# Decoupling the two spins with squares of Cholesky vectors: two Si–H σ bonds of the molecule O=C[SiH3] with its O–C–Si–H5 dihedral at 150°

The molecule CH₄OSi (SMILES O=C[SiH3]), turned about its C–Si bond so that the dihedral O–C–Si–H5 is 150° (from 121°). Bond lengths in Å: Si–H5, Si–H7 1.46. We keep 4 electrons in 4 delocalized RHF/6-31G* orbitals, named by their main parts, and freeze the other 28. Filled in the mean field: 1 = σ(Si–H5) + σ(Si–H7), 2 = σ(Si–H5) − σ(Si–H7). Empty: 3 = σ*(Si–H5) − σ*(Si–H7), 4 = σ*(Si–H5) + σ*(Si–H7). The exchange integrals (pq|pq) listed below are rounded up, to keep the repulsion positive.

H = Σ h_pq E_pq + ½ Σ (pq|rs) (E_pq E_rs − δ_qr E_ps), where E_pq = a†_p↑ a_q↑ + a†_p↓ a_q↓. It is defined by these rounded integrals, in units of 5 millihartree, with h_pq = h_qp and (pq|rs) = (qp|rs) = (rs|pq). Any others are zero.
h11 = −356, h22 = −325, h33 = −193, h44 = −219, h13 = 2, h14 = −10, h23 = 12, h24 = 2, h34 = 5
(11|11) = 90, (11|22) = 85, (11|33) = 74, (11|44) = 86, (22|22) = 85, (22|33) = 76, (22|44) = 82, (33|33) = 79, (33|44) = 72, (44|44) = 89
(12|12) = 32, (13|13) = 10, (14|14) = 16, (23|23) = 14, (24|24) = 15, (34|34) = 15
(11|14) = 2, (11|23) = −7, (11|24) = −1, (11|34) = −2, (22|13) = 1, (22|14) = −4, (22|23) = −7, (22|24) = −1, (22|34) = −1, (33|12) = −7, (33|13) = 3, (33|14) = −1, (33|23) = −2, (33|24) = 4, (33|34) = −5, (44|12) = 7, (44|13) = −3, (44|23) = −7, (44|24) = −6, (44|34) = 3
(12|13) = −9, (12|14) = −2, (12|23) = 3, (12|24) = −16, (12|34) = 19, (13|14) = −1, (13|23) = −4, (13|24) = 9, (13|34) = −8, (14|23) = 9, (14|24) = 3, (14|34) = −2, (23|34) = 4, (24|34) = −12

Proved bounds are rounded outwards, and the gaps between them come from the printed numbers. Means, estimates and other approximate numbers below are rounded one at a time, so a list of them can miss its exact total in the last digit, and one that shows as zero may just be small. The bounds and gains that are used to compare choices come from unrounded coefficients, so a proof with rounded ones can differ from them. Choices that are combined are tuned again together, so their gains do not simply add.

The aim is to bound the lowest energy E of 4 electrons from below. Every level has a state with two electrons of each spin. One spin then has 6 states, against 36 for both together. So the plan is to pay for the repulsion between opposite spins with squares, and to solve what is left for each spin exactly.

## A trial state

H is small enough to diagonalize numerically, so we use the ground state and its energy to choose a short trial state, allowing up to seven configurations and 26 determinants in all. For an upper bound, mix these configurations, where |↑↓20⟩ means a†_1↑ a†_2↓ a†_3↑ a†_3↓ acting on the vacuum, and so on:
φ1 = |2200⟩
φ2 = |↑↓↑↓⟩ − |↑↓↓↑⟩ − |↓↑↑↓⟩ + |↓↑↓↑⟩
φ3 = |2002⟩
φ4 = |2020⟩
φ5 = |0202⟩
φ6 = |0220⟩
φ7 = |↑↓20⟩ − |↓↑20⟩
The determinant |2200⟩ has the energy −2·356 − 2·325 + 90 + 85 + 4·85 − 2·32 = −911. By the Slater–Condon rules, the lower triangle of ⟨φi|H + 911|φj⟩ is
φ1: 0
φ2: −36, 1250
φ3: 15, 58, 252
φ4: 14, 58, 15, 258
φ5: 16, 58, 32, 0, 295
φ6: 10, 58, 0, 32, 15, 315
φ7: 8, −10, 0, −20, 0, −20, 632
Take ψ = 100 φ1 + 4 φ2 − 6 φ3 − 6 φ4 − 5 φ5 − 3 φ6 − φ7. Then ⟨ψ|H + 911|ψ⟩ = −42956 and ⟨ψ|ψ⟩ = 10172, so E ≤ −911 − 42956/10172 ≤ −915.22.

## The repulsion between the spins

For one spin, let δn1 be the occupation of orbital 1 less its value in φ1, let T12 = a†_1 a_2 + a†_2 a_1, and so on, and let X_pq be δn_p for p = q and T_pq for p < q. Then
H = −345 + H↑ + H↓ + C, with C = Σ (pq|rs) X_pq↑ X_rs↓.
Here H↑ has all the terms that act only on up electrons, along with the mean field of the down electrons in φ1, and likewise H↓. Eliminate δn4, since the δn add up to zero, and factorize C by Cholesky's method, each time taking the largest remaining diagonal element among the T that excite φ1. With the vectors rounded, and their weights lowered to keep the rest positive,
C = 15.9 L1↑ L1↓ + 14.3 L2↑ L2↓ + 8.7 L3↑ L3↓ + 3.4 L4↑ L4↓ + C′
L1 = T14 + 0.13 δn1 − 0.25 δn2 − 0.06 δn3 − 0.13 T12 − 0.06 T13 + 0.56 T23 + 0.19 T24 − 0.13 T34
L2 = T24 + 0.32 δn1 + 0.4 δn2 + 0.71 δn3 − 1.08 T12 + 0.64 T13 − 0.12 T23 − 0.8 T34
L3 = T23 − 0.07 δn1 + 0.33 δn2 + 0.77 δn3 + 0.26 T12 − 0.27 T13 + 0.01 T14 + 0.43 T34
L4 = T13 + 0.01 δn1 + 0.25 δn2 + 0.36 δn3 + 0.4 T12 − 0.01 T14 − 0.01 T23 + 0.01 T24 + 0.06 T34
Exact elimination shows that the matrix of C′ is positive too, so C′ is a sum of more such terms.

## The plain squares

The square (L↑ + L↓)² shows that L↑ L↓ ≥ −½ L↑² − ½ L↓². Using this for every term cancels the repulsion within each spin too, and leaves each spin the one-electron operator
F = −310.5 − 80 δn1 − 58 δn2 + 48 δn3 + 49.5 δn4 + 0.5 T12 + 2 T13 − 3 T14 − T23 + 0.5 T24 + 0.5 T34
Its lowest eigenvalue, rounded down and checked in exact arithmetic, gives Onsager's bound, E ≥ −345 − 2·310.62 = −966.24, which is about 51.02 below the upper bound. In φ1, each T_ia from a filled to an empty orbital has ⟨T_ia²⟩ = 1, so these squares have the mean Σ (ia|ia) = 10 + 16 + 14 + 15 = 55.

## Squares that nearly vanish

Let A be the anti-Hermitian partner of L, with a†_i a_a − a†_a a_i in place of each such T_ia, and no other terms. Then L + A annihilates φ1. For any w > 0 and any y,
w |L↑ + y A↑ + L↓/4w|² = ½ L↑ L↓ + w |L↑ + y A↑|² + L↓²/16w,
where |B|² = B†B, and the same square with the spins exchanged pays for the other half. The plain square has w = ¼ and y = 0. With y near 1, a larger w lowers φ1 less, but lowers the state that L excites more. Suppose that L has the weight K, and that the state excited by its first T lies Δ above φ1 in F. If nothing else mattered, the best values would be w = √(Δ² + K²)/4K and y = Δ/√(Δ² + K²), and would raise the bound by K + Δ − √(Δ² + K²).

That estimate takes each vector alone, and ignores all other states and terms. The last column is what each really adds to those above it, with every w and y tuned (computed, not proved).

| vector | K | Δ | estimated w | estimated gain | computed gain |
| --- | --- | --- | --- | --- | --- |
| L1 | 15.9 | 129.5 | 2.1 | 14.93 | 18.21 |
| L2 | 14.3 | 107.5 | 1.9 | 13.35 | 19.16 |
| L3 | 8.7 | 106 | 3.1 | 8.34 | 8.06 |
| L4 | 3.4 | 128 | 9.4 | 3.35 | 2.66 |

Treat L1, L2, L3 and L4, and keep the plain squares for the rest. Each spin is then left with the matrix F − Σ K (w |L + y A|² + L²/16w − ½ L²). Rounding can spoil the best w and y, so for a proof we tune them three times, with different safety margins, and keep the best rounded set.
Tuning gives (w, y) = (1.16, 0.98) for L1, (w, y) = (0.99, 0.99) for L2, (w, y) = (1.01, 1) for L3 and (w, y) = (1.36, 0.93) for L4. With one spin's occupations written in a row, the diagonal elements of its matrix are then about
1100: −286.4, 1010: −268.5, 0110: −236.5, 1001: −269.9, 0101: −257.6, 0011: −284.9
Its lowest eigenvector has a weight of about 0.85 on the mean field, and its lowest eigenvalue is at least −286.59. So E ≥ −345 − 2·286.59 = −918.18.

The lower bound is at most 2.96 below the upper bound. Evaluating each nonnegative part in ψ shows where that slack lies.

| part | slack |
| --- | --- |
| the squares for L1 | 0.29 |
| the squares for L2 | 0.41 |
| the squares for L3 | 0.49 |
| the squares for L4 | 0.27 |
| the plain squares for the rest of C | 0.78 |
| each spin's matrix, above its lowest eigenvalue | 0.70 |
| rounding of the total and of the rows above | 0.02 |

We also tried measuring each X in the squares from a new centre, found by a numerical search. A proof with the new centres raises the bound by only about 0.38, so keep the simpler one.

## Result

So −918.18 ≤ E ≤ −915.22 is proved for this Hamiltonian. The window is 2.96 wide (about 15 millihartree), against the 4.22 by which the upper bound lies below the mean-field determinant. Diagonalizing in floating point gives E ≈ −915.43, which isn't part of the proof.

# The same method for 6 electrons in 5 orbitals of Sc(SH)O with its Sc–S bond stretched to 4.65 Å

Sc(SH)O, bent to 120°, with its Sc–S bond stretched from 2.37 to 4.65 Å. We keep 6 electrons in 5 localized RHF/def2-SVP orbitals, and freeze the other 40. Filled in the mean field: 1 = s(S), 2 = p(S), 3 = σ(Sc–S). Empty: 4 = σ*(Sc–S), 5 = d(Sc). The exchange integrals (pq|pq) listed below are rounded up, to keep the repulsion positive.

H = Σ h_pq E_pq + ½ Σ (pq|rs) (E_pq E_rs − δ_qr E_ps), where E_pq = a†_p↑ a_q↑ + a†_p↓ a_q↓. It is defined by these rounded integrals, in units of 5 millihartree, with h_pq = h_qp and (pq|rs) = (qp|rs) = (rs|pq). Any others are zero.
h11 = −539, h22 = −445, h33 = −393, h44 = −199, h55 = −136, h13 = −11, h15 = −1, h34 = 96
(11|11) = 109, (11|22) = 91, (11|33) = 76, (11|44) = 34, (11|55) = 23, (22|22) = 93, (22|33) = 70, (22|44) = 32, (22|55) = 23, (33|33) = 70, (33|44) = 37, (33|55) = 30, (44|44) = 45, (44|55) = 57, (55|55) = 111
(12|12) = 18, (13|13) = 14, (14|14) = 4, (23|23) = 5, (24|24) = 1, (34|34) = 12, (35|35) = 1, (45|45) = 3
(11|13) = −2, (11|14) = 1, (11|34) = −23, (22|13) = 1, (22|34) = −20, (33|13) = 4, (33|14) = −1, (33|34) = −17, (44|13) = 2, (44|14) = −1, (44|34) = 3, (55|13) = 2, (55|14) = −2, (55|34) = 12
(12|23) = 1, (13|14) = −6, (23|24) = −2, (35|45) = 1

The aim is to bound the lowest energy E of 6 electrons from below. Every level has a state with three electrons of each spin. One spin then has 10 states, against 100 for both together.

## A trial state

H is small enough to diagonalize numerically, so we use the ground state and its energy to choose a short trial state, allowing up to seven configurations and 26 determinants in all. For an upper bound, mix these configurations, where |22↑↓0⟩ means a†_1↑ a†_1↓ a†_2↑ a†_2↓ a†_3↑ a†_4↓ acting on the vacuum, and so on:
φ1 = |22200⟩
φ2 = |22020⟩
φ3 = |22↑↓0⟩ − |22↓↑0⟩
The determinant |22200⟩ has the energy −2·539 − 2·445 − 2·393 + 109 + 93 + 70 + 4·91 + 4·76 + 4·70 − 2·18 − 2·14 − 2·5 = −1608. By the Slater–Condon rules, the lower triangle of ⟨φi|H + 1608|φj⟩ is
φ1: 0
φ2: 12, 71
φ3: 2, 42, 54
Take ψ = 20 φ1 − 5 φ2 + 3 φ3. Then ⟨ψ|H + 1608|ψ⟩ = −1159 and ⟨ψ|ψ⟩ = 443, so E ≤ −1608 − 1159/443 ≤ −1610.61.

## The repulsion between the spins

For one spin, let δn1 be the occupation of orbital 1 less its value in φ1, let T12 = a†_1 a_2 + a†_2 a_1, and so on, and let X_pq be δn_p for p = q and T_pq for p < q. Then
H = −746 + H↑ + H↓ + C, with C = Σ (pq|rs) X_pq↑ X_rs↓.
Eliminate δn5, since the δn add up to zero, and factorize C by Cholesky's method, each time taking the largest remaining diagonal element among the T that excite φ1. With the vectors rounded, and their weights lowered to keep the rest positive,
C = 11.9 L1↑ L1↓ + 3.9 L2↑ L2↓ + 0.9 L3↑ L3↓ + 0.9 L4↑ L4↓ + C′
L1 = T34 − 2.92 δn1 − 2.67 δn2 − 2.42 δn3 − 0.75 δn4
L2 = T14 + 0.75 δn1 + 0.5 δn2 + 0.25 δn3 + 0.25 δn4 − 1.5 T13
L3 = T24 − 2 T23
L4 = T35 + T45
Exact elimination shows that the matrix of C′ is positive too, so C′ is a sum of more such terms.

## The plain squares

The square (L↑ + L↓)² shows that L↑ L↓ ≥ −½ L↑² − ½ L↓². Using this for every term cancels the repulsion within each spin too, and leaves each spin the one-electron operator
F = −440 − 59.5 δn1 + 4.5 δn2 − 12 δn3 − 25.5 δn4 − 41.5 δn5 − 6.5 T13 − T15 − 13.5 T34
Its lowest eigenvalue, rounded down and checked in exact arithmetic, gives Onsager's bound, E ≥ −746 − 2·508.39 = −1762.78, which is about 152.17 below the upper bound. In φ1, each T_ia from a filled to an empty orbital has ⟨T_ia²⟩ = 1, so these squares have the mean Σ (ia|ia) = 4 + 1 + 12 + 1 = 18.

## Squares that nearly vanish

The last column is what each really adds to those above it, with every w and y tuned (computed, not proved).

| vector | K | Δ | estimated w | estimated gain | computed gain |
| --- | --- | --- | --- | --- | --- |
| L1 | 11.9 | −13.5 | no room | no room | 0.26 |
| L2 | 3.9 | 34 | 2.2 | 3.68 | 7.25 |
| L3 | 0.9 | −30 | no room | no room | 0.00 |
| L4 | 0.9 | −29.5 | no room | no room | 0.18 |

Treat L2, and keep the plain squares for the rest.
Tuning gives (w, y) = (0.38, 3.34) for L2. With one spin's occupations written in a row, the lowest diagonal elements of its matrix are then about
11100: −446.8, 11010: −453.9, 10110: −470.0, 11001: −476.7, 10101: −492.8, 10011: −499.9, 01011: −462.2, 00111: −479.2
Its lowest eigenvector has a weight of about 0.00 on the mean field, and its lowest eigenvalue is at least −504.64. So E ≥ −746 − 2·504.64 = −1755.28.

The lower bound is at most 144.67 below the upper bound.

| part | slack |
| --- | --- |
| the squares for L2 | 15.18 |
| the plain squares for the rest of C | 17.48 |
| each spin's matrix, above its lowest eigenvalue | 112.01 |

## Recentring

Each spin can now move away from the mean field without paying for the repulsion between the two spins' displacements. To make it pay, measure each X from a new centre x. Then
C = Σ (pq|rs) [(X↑ − x)_pq (X↓ − x)_rs + x_pq (X↑ + X↓ − x)_rs].
Treat the first term as before, with the same A, and give each spin its own linear term and half of the constant. The best centres are the means of the X in the lowest state, or mixture of states, that results.

In the present eigenvector, the largest means are about −1.00 for δn2, 0.81 for δn4 and 1.00 for δn5. With every vector treated, and the centres tuned to suit, going back to the plain square would lose about 3.86 for L1, 0.21 for L3 and 0.11 for L4 (computed, not proved). So treat L1 too. For that choice, a numerical search leads to the centres −0.21 for δn2, −0.13 for δn3, 0.29 for δn4, 0.05 for δn5, 0.03 for T13, 0.05 for T14, −0.24 for T34, −0.06 for T35 and 0.02 for T45.
Tuning gives (w, y) = (0.28, 0.43) for L1 and (w, y) = (0.48, 0.6) for L2. With one spin's occupations written in a row, the lowest diagonal elements of its matrix are then about
11100: −440.8, 11010: −440.0, 10110: −440.2, 01110: −382.4, 11001: −437.9, 10101: −439.5, 10011: −439.0, 00111: −381.7
Its lowest eigenvector has a weight of about 1.00 on the mean field, and its lowest eigenvalue is at least −440.84. So E ≥ −746 − 2·440.84 = −1627.68.

The lower bound is at most 17.07 below the upper bound.

| part | slack |
| --- | --- |
| the squares for L1 | 5.86 |
| the squares for L2 | 3.11 |
| the plain squares for the rest of C | 7.94 |
| each spin's matrix, above its lowest eigenvalue | 0.15 |
| rounding of the total and of the rows above | 0.01 |

## Result

So −1627.68 ≤ E ≤ −1610.61 is proved for this Hamiltonian. The window is 17.07 wide (about 85 millihartree), against the 2.61 by which the upper bound lies below the mean-field determinant. Diagonalizing in floating point gives E ≈ −1610.71, which isn't part of the proof.

# The same method for one C–H σ bond and one C–O π bond of formyl fluoride

Formyl fluoride (CHFO, SMILES O=CF). Bond lengths in Å: O–C 1.17; C–H 1.10. We keep 4 electrons in 4 localized RHF/cc-pVDZ orbitals, and freeze the other 20. Filled in the mean field: 1 = σ(C–H), 2 = π(O–C). Empty: 3 = π*(O–C), 4 = σ*(C–H). The exchange integrals (pq|pq) listed below are rounded up, to keep the repulsion positive.

H = Σ h_pq E_pq + ½ Σ (pq|rs) (E_pq E_rs − δ_qr E_ps), where E_pq = a†_p↑ a_q↑ + a†_p↓ a_q↓. It is defined by these rounded integrals, in units of 5 millihartree, with h_pq = h_qp and (pq|rs) = (qp|rs) = (rs|pq). Any others are zero.
h11 = −447, h22 = −379, h33 = −315, h44 = −259, h14 = −33, h23 = 16
(11|11) = 145, (11|22) = 72, (11|33) = 91, (11|44) = 129, (22|22) = 122, (22|33) = 106, (22|44) = 72, (33|33) = 112, (33|44) = 89, (44|44) = 126
(12|12) = 3, (13|13) = 8, (14|14) = 31, (23|23) = 31, (24|24) = 2, (34|34) = 6
(11|14) = 6, (11|23) = −20, (22|14) = 15, (22|23) = 19, (33|14) = 21, (33|23) = −2, (44|14) = 1, (44|23) = −17
(12|13) = −4, (12|24) = 2, (12|34) = −3, (13|24) = −3, (13|34) = 6, (14|23) = −7, (24|34) = −3

The aim is to bound the lowest energy E of 4 electrons from below. Every level has a state with two electrons of each spin. One spin then has 6 states, against 36 for both together.

## A trial state

H is small enough to diagonalize numerically, so we use the ground state and its energy to choose a short trial state, allowing up to seven configurations and 26 determinants in all. For an upper bound, mix these configurations, where |2↑↓0⟩ means a†_1↑ a†_1↓ a†_2↑ a†_3↓ acting on the vacuum, and so on:
φ1 = |2200⟩
φ2 = |2020⟩
φ3 = |0202⟩
φ4 = |↑↓↑↓⟩ − |↑↓↓↑⟩ − |↓↑↑↓⟩ + |↓↑↓↑⟩
φ5 = |0220⟩
φ6 = |2↑↓0⟩ − |2↓↑0⟩
φ7 = |0022⟩
The determinant |2200⟩ has the energy −2·447 − 2·379 + 145 + 122 + 4·72 − 2·3 = −1103. By the Slater–Condon rules, the lower triangle of ⟨φi|H + 1103|φj⟩ is
φ1: 0
φ2: 31, 184
φ3: 31, 0, 359
φ4: 20, 2, 2, 940
φ5: 8, 3, 6, −6, 311
φ6: −2, −44, 0, −22, 8, 224
φ7: 0, 31, 31, 20, 2, 0, 537
Take ψ = 100 φ1 − 17 φ2 − 9 φ3 − 2 φ4 − 2 φ5 − 2 φ6 + 2 φ7. Then ⟨ψ|H + 1103|ψ⟩ = −87221 and ⟨ψ|ψ⟩ = 10402, so E ≤ −1103 − 87221/10402 ≤ −1111.38.

## The repulsion between the spins

For one spin, let δn1 be the occupation of orbital 1 less its value in φ1, let T12 = a†_1 a_2 + a†_2 a_1, and so on, and let X_pq be δn_p for p = q and T_pq for p < q. Then
H = −411 + H↑ + H↓ + C, with C = Σ (pq|rs) X_pq↑ X_rs↓.
Eliminate δn4, since the δn add up to zero, and factorize C by Cholesky's method, each time taking the largest remaining diagonal element among the T that excite φ1. With the vectors rounded, and their weights lowered to keep the rest positive,
C = 30.8 L1↑ L1↓ + 29.1 L2↑ L2↓ + 7.9 L3↑ L3↓ + 0.8 L4↑ L4↓ + C′
L1 = T14 + 0.16 δn1 + 0.45 δn2 + 0.65 δn3 − 0.23 T23
L2 = T23 − 0.06 δn1 + 1.33 δn2 + 0.67 δn3
L3 = T13 − 0.5 T12 − 0.38 T24 + 0.75 T34
L4 = T24 + 0.58 T12 − 0.87 T34
Exact elimination shows that the matrix of C′ is positive too, so C′ is a sum of more such terms.

## The plain squares

The square (L↑ + L↓)² shows that L↑ L↓ ≥ −½ L↑² − ½ L↓². Using this for every term cancels the repulsion within each spin too, and leaves each spin the one-electron operator
F = −382 − 106.5 δn1 − 70 δn2 + 0.5 δn3 + 60.5 δn4 + 1.5 T14 + 9 T23
Its lowest eigenvalue, rounded down and checked in exact arithmetic, gives Onsager's bound, E ≥ −411 − 2·383.15 = −1177.3, which is about 65.92 below the upper bound. In φ1, each T_ia from a filled to an empty orbital has ⟨T_ia²⟩ = 1, so these squares have the mean Σ (ia|ia) = 8 + 31 + 31 + 2 = 72.

## Squares that nearly vanish

The last column is what each really adds to those above it, with every w and y tuned (computed, not proved).

| vector | K | Δ | estimated w | estimated gain | computed gain |
| --- | --- | --- | --- | --- | --- |
| L1 | 30.8 | 167 | 1.4 | 27.98 | 27.75 |
| L2 | 29.1 | 70.5 | 0.7 | 23.33 | 22.30 |
| L3 | 7.9 | 107 | 3.4 | 7.61 | 6.24 |
| L4 | 0.8 | 130.5 | 40.8 | 0.80 | 1.08 |

Treat L1, L2, L3 and L4, and keep the plain squares for the rest.
Tuning gives (w, y) = (0.89, 0.94) for L1, (w, y) = (0.42, 0.98) for L2, (w, y) = (0.88, 1) for L3 and (w, y) = (3.8, 1.28) for L4. With one spin's occupations written in a row, the diagonal elements of its matrix are then about
1100: −353.9, 1010: −348.0, 0110: −309.0, 1001: −279.3, 0101: −300.2, 0011: −321.0
Its lowest eigenvector has a weight of about 0.89 on the mean field, and its lowest eigenvalue is at least −354.46. So E ≥ −411 − 2·354.46 = −1119.92.

The lower bound is at most 8.54 below the upper bound.

| part | slack |
| --- | --- |
| the squares for L1 | 0.82 |
| the squares for L2 | 2.58 |
| the squares for L3 | 1.09 |
| the squares for L4 | 0.64 |
| the plain squares for the rest of C | 1.31 |
| each spin's matrix, above its lowest eigenvalue | 2.09 |
| rounding of the total and of the rows above | 0.01 |

## Recentring

Each spin can now move away from the mean field without paying for the repulsion between the two spins' displacements. To make it pay, measure each X from a new centre x.

In the present eigenvector, the largest means are about −0.11 for δn2, 0.11 for δn3 and −0.62 for T23. A numerical search leads to the centres −0.01 for δn1, −0.06 for δn2, 0.06 for δn3, 0.01 for δn4, −0.03 for T14 and −0.01 for T23.
Tuning gives (w, y) = (0.95, 0.93) for L1, (w, y) = (0.49, 0.89) for L2, (w, y) = (1.3, 1.05) for L3 and (w, y) = (1.24, 1.03) for L4. With one spin's occupations written in a row, the diagonal elements of its matrix are then about
1100: −353.1, 1010: −349.0, 0110: −328.7, 1001: −266.8, 0101: −305.6, 0011: −332.6
Its lowest eigenvector has a weight of about 1.00 on the mean field, and its lowest eigenvalue is at least −353.15. So E ≥ −411 − 2·353.15 = −1117.3.

The lower bound is at most 5.92 below the upper bound.

| part | slack |
| --- | --- |
| the squares for L1 | 0.84 |
| the squares for L2 | 1.75 |
| the squares for L3 | 0.95 |
| the squares for L4 | 0.15 |
| the plain squares for the rest of C | 1.31 |
| each spin's matrix, above its lowest eigenvalue | 0.92 |

## Result

So −1117.30 ≤ E ≤ −1111.38 is proved for this Hamiltonian. The window is 5.92 wide (about 30 millihartree), against the 8.38 by which the upper bound lies below the mean-field determinant. Diagonalizing in floating point gives E ≈ −1111.48, which isn't part of the proof.

# The same method for one C–C σ bond and one C–O σ bond of N-methylacetamide with its C3–O bond stretched to 2.00 Å

N-methylacetamide (C₃H₇NO, SMILES CNC(C)=O, with its heavy atoms numbered from the left), with its C3–O bond stretched from 1.21 to 2.00 Å. Bond lengths in Å: C3–C4 1.52. We keep 4 electrons in 4 localized RHF/6-31G orbitals, and freeze the other 36. Filled in the mean field: 1 = σ(C3–C4), 2 = σ(C3–O). Empty: 3 = σ*(C3–O), 4 = σ*(C3–C4). The exchange integrals (pq|pq) listed below are rounded up, to keep the repulsion positive.

H = Σ h_pq E_pq + ½ Σ (pq|rs) (E_pq E_rs − δ_qr E_ps), where E_pq = a†_p↑ a_q↑ + a†_p↓ a_q↓. It is defined by these rounded integrals, in millihartree, with h_pq = h_qp and (pq|rs) = (qp|rs) = (rs|pq). Any others are zero.
h11 = −2233, h22 = −1879, h33 = −1148, h44 = −1296, h12 = −159, h13 = 20, h14 = −198, h23 = −262, h24 = −49, h34 = −24
(11|11) = 690, (11|22) = 394, (11|33) = 283, (11|44) = 630, (22|22) = 594, (22|33) = 481, (22|44) = 404, (33|33) = 674, (33|44) = 286, (44|44) = 623
(12|12) = 18, (13|13) = 12, (14|14) = 154, (23|23) = 136, (24|24) = 24, (34|34) = 10
(11|12) = 29, (11|13) = −30, (11|14) = 15, (11|23) = 94, (11|24) = 35, (11|34) = 8, (22|12) = 11, (22|13) = 13, (22|14) = 100, (22|23) = 81, (22|24) = −10, (22|34) = −11, (33|12) = −10, (33|13) = 37, (33|14) = 57, (33|23) = −110, (33|24) = −10, (33|34) = −8, (44|12) = 21, (44|13) = −27, (44|14) = 7, (44|23) = 100, (44|24) = 26, (44|34) = 5
(12|13) = 6, (12|14) = 12, (12|23) = 15, (12|24) = 17, (12|34) = 9, (13|14) = 5, (13|23) = −18, (13|24) = 6, (13|34) = 5, (14|23) = 39, (14|24) = −3, (14|34) = −16, (23|24) = 1, (23|34) = −5, (24|34) = 13

The aim is to bound the lowest energy E of 4 electrons from below. Every level has a state with two electrons of each spin. One spin then has 6 states, against 36 for both together.

## A trial state

H is small enough to diagonalize numerically, so we use the ground state and its energy to choose a short trial state, allowing up to seven configurations and 26 determinants in all. For an upper bound, mix these configurations, where |2↑↓0⟩ means a†_1↑ a†_1↓ a†_2↑ a†_3↓ acting on the vacuum, and so on:
φ1 = |2200⟩
φ2 = |2020⟩
φ3 = |0202⟩
φ4 = |↑↑↓↓⟩ − 2|↑↓↑↓⟩ + |↑↓↓↑⟩ + |↓↑↑↓⟩ − 2|↓↑↓↑⟩ + |↓↓↑↑⟩
φ5 = |2↑↓0⟩ − |2↓↑0⟩
φ6 = |↑↓20⟩ − |↓↑20⟩
φ7 = |0022⟩
The determinant |2200⟩ has the energy −2·2233 − 2·1879 + 690 + 594 + 4·394 − 2·18 = −5400. By the Slater–Condon rules, the lower triangle of ⟨φi|H + 5400|φj⟩ is
φ1: 0
φ2: 136, 1110
φ3: 154, 0, 1835
φ4: 234, 180, 180, 17340
φ5: 2, −380, 0, −258, 1076
φ6: 36, −264, 0, 216, −20, 2916
φ7: 0, 154, 136, 234, 0, −6, 2933
Take ψ = 100 φ1 − 14 φ2 − 8 φ3 − φ4 − 5 φ5 − 2 φ6 + φ7. Then ⟨ψ|H + 5400|ψ⟩ = −365675 and ⟨ψ|ψ⟩ = 10331, so E ≤ −5400 − 365675/10331 ≤ −5435.3.

## The repulsion between the spins

For one spin, let δn1 be the occupation of orbital 1 less its value in φ1, let T12 = a†_1 a_2 + a†_2 a_1, and so on, and let X_pq be δn_p for p = q and T_pq for p < q. Then
H = −2072 + H↑ + H↓ + C, with C = Σ (pq|rs) X_pq↑ X_rs↓.
Eliminate δn4, since the δn add up to zero, and factorize C by Cholesky's method, each time taking the largest remaining diagonal element among the T that excite φ1. With the vectors rounded, and their weights lowered to keep the rest positive,
C = 151 L1↑ L1↓ + 124 L2↑ L2↓ + 23 L3↑ L3↓ + 7 L4↑ L4↓ + C′
L1 = T14 + 0.05 δn1 + 0.6 δn2 + 0.32 δn3 + 0.08 T12 + 0.03 T13 + 0.25 T23 − 0.02 T24 − 0.1 T34
L2 = T23 − 0.06 δn1 − 0.33 δn2 − 1.75 δn3 + 0.09 T12 − 0.15 T13 + 0.01 T14 + 0.01 T24 − 0.01 T34
L3 = T24 + 0.39 δn1 − 1.41 δn2 − 1.37 δn3 + 0.72 T12 + 0.26 T13 + 0.02 T23 + 0.53 T34
L4 = T13 − 0.89 δn1 + 5.26 δn2 + 5.08 δn3 + 0.4 T12 + 0.09 T14 − 0.09 T23 + 0.04 T24 + 0.28 T34
Exact elimination shows that the matrix of C′ is positive too, so C′ is a sum of more such terms.

## The plain squares

The square (L↑ + L↓)² shows that L↑ L↓ ≥ −½ L↑² − ½ L↓². Using this for every term cancels the repulsion within each spin too, and leaves each spin the one-electron operator
F = −1827 − 502 δn1 − 289 δn2 − 36 δn3 + 366.5 δn4 − 88.5 T12 − 17 T13 + 10 T14 + 93 T23 − 10.5 T24 − 31.5 T34
Its lowest eigenvalue, rounded down and checked in exact arithmetic, gives Onsager's bound, E ≥ −2072 − 2·1861.6 = −5795.2, which is about 359.9 below the upper bound. In φ1, each T_ia from a filled to an empty orbital has ⟨T_ia²⟩ = 1, so these squares have the mean Σ (ia|ia) = 12 + 154 + 136 + 24 = 326.

## Squares that nearly vanish

The last column is what each really adds to those above it, with every w and y tuned (computed, not proved).

| vector | K | Δ | estimated w | estimated gain | computed gain |
| --- | --- | --- | --- | --- | --- |
| L1 | 151 | 868.5 | 1.5 | 138.0 | 123.1 |
| L2 | 124 | 253 | 0.6 | 95.2 | 92.7 |
| L3 | 23 | 655.5 | 7.1 | 22.6 | 6.5 |
| L4 | 7 | 466 | 16.6 | 6.9 | 18.1 |

Treat L1, L2, L3 and L4, and keep the plain squares for the rest.
Tuning gives (w, y) = (0.63, 0.94) for L1, (w, y) = (0.3, 0.98) for L2, (w, y) = (0.63, 0.73) for L3 and (w, y) = (0.76, 2.1) for L4. With one spin's occupations written in a row, the diagonal elements of its matrix are then about
1100: −1721, 1010: −1653, 0110: −1519, 1001: −1303, 0101: −1225, 0011: −1227
Its lowest eigenvector has a weight of about 0.68 on the mean field, and its lowest eigenvalue is at least −1741.4. So E ≥ −2072 − 2·1741.4 = −5554.8.

The lower bound is at most 119.5 below the upper bound.

| part | slack |
| --- | --- |
| the squares for L1 | 11.2 |
| the squares for L2 | 36.9 |
| the squares for L3 | 7.0 |
| the squares for L4 | 14.1 |
| the plain squares for the rest of C | 8.4 |
| each spin's matrix, above its lowest eigenvalue | 41.8 |
| rounding of the total and of the rows above | 0.1 |

## Recentring

Each spin can now move away from the mean field without paying for the repulsion between the two spins' displacements. To make it pay, measure each X from a new centre x.

In the present eigenvector, the largest means are about −0.30 for δn2, 0.31 for δn3 and −0.90 for T23. A numerical search leads to the centres −0.01 for δn1, −0.07 for δn2, 0.08 for δn3, 0.04 for T12, 0.01 for T14, −0.03 for T23 and −0.01 for T24.
Tuning gives (w, y) = (0.91, 0.92) for L1, (w, y) = (0.42, 0.85) for L2, (w, y) = (1.18, 1.04) for L3 and (w, y) = (0.46, 0.96) for L4. With one spin's occupations written in a row, the diagonal elements of its matrix are then about
1100: −1705, 1010: −1651, 0110: −1421, 1001: −1379, 0101: −1376, 0011: −1401
Its lowest eigenvector has a weight of about 0.99 on the mean field, and its lowest eigenvalue is at least −1705.8. So E ≥ −2072 − 2·1705.8 = −5483.6.

The lower bound is at most 48.3 below the upper bound.

| part | slack |
| --- | --- |
| the squares for L1 | 5.4 |
| the squares for L2 | 22.9 |
| the squares for L3 | 3.2 |
| the squares for L4 | 2.3 |
| the plain squares for the rest of C | 8.5 |
| each spin's matrix, above its lowest eigenvalue | 5.9 |
| rounding of the total and of the rows above | 0.1 |

## Result

So −5483.6 ≤ E ≤ −5435.3 is proved for this Hamiltonian. The window is 48.3 millihartree wide, against the 35.3 by which the upper bound lies below the mean-field determinant. Diagonalizing in floating point gives E ≈ −5436.5, which isn't part of the proof.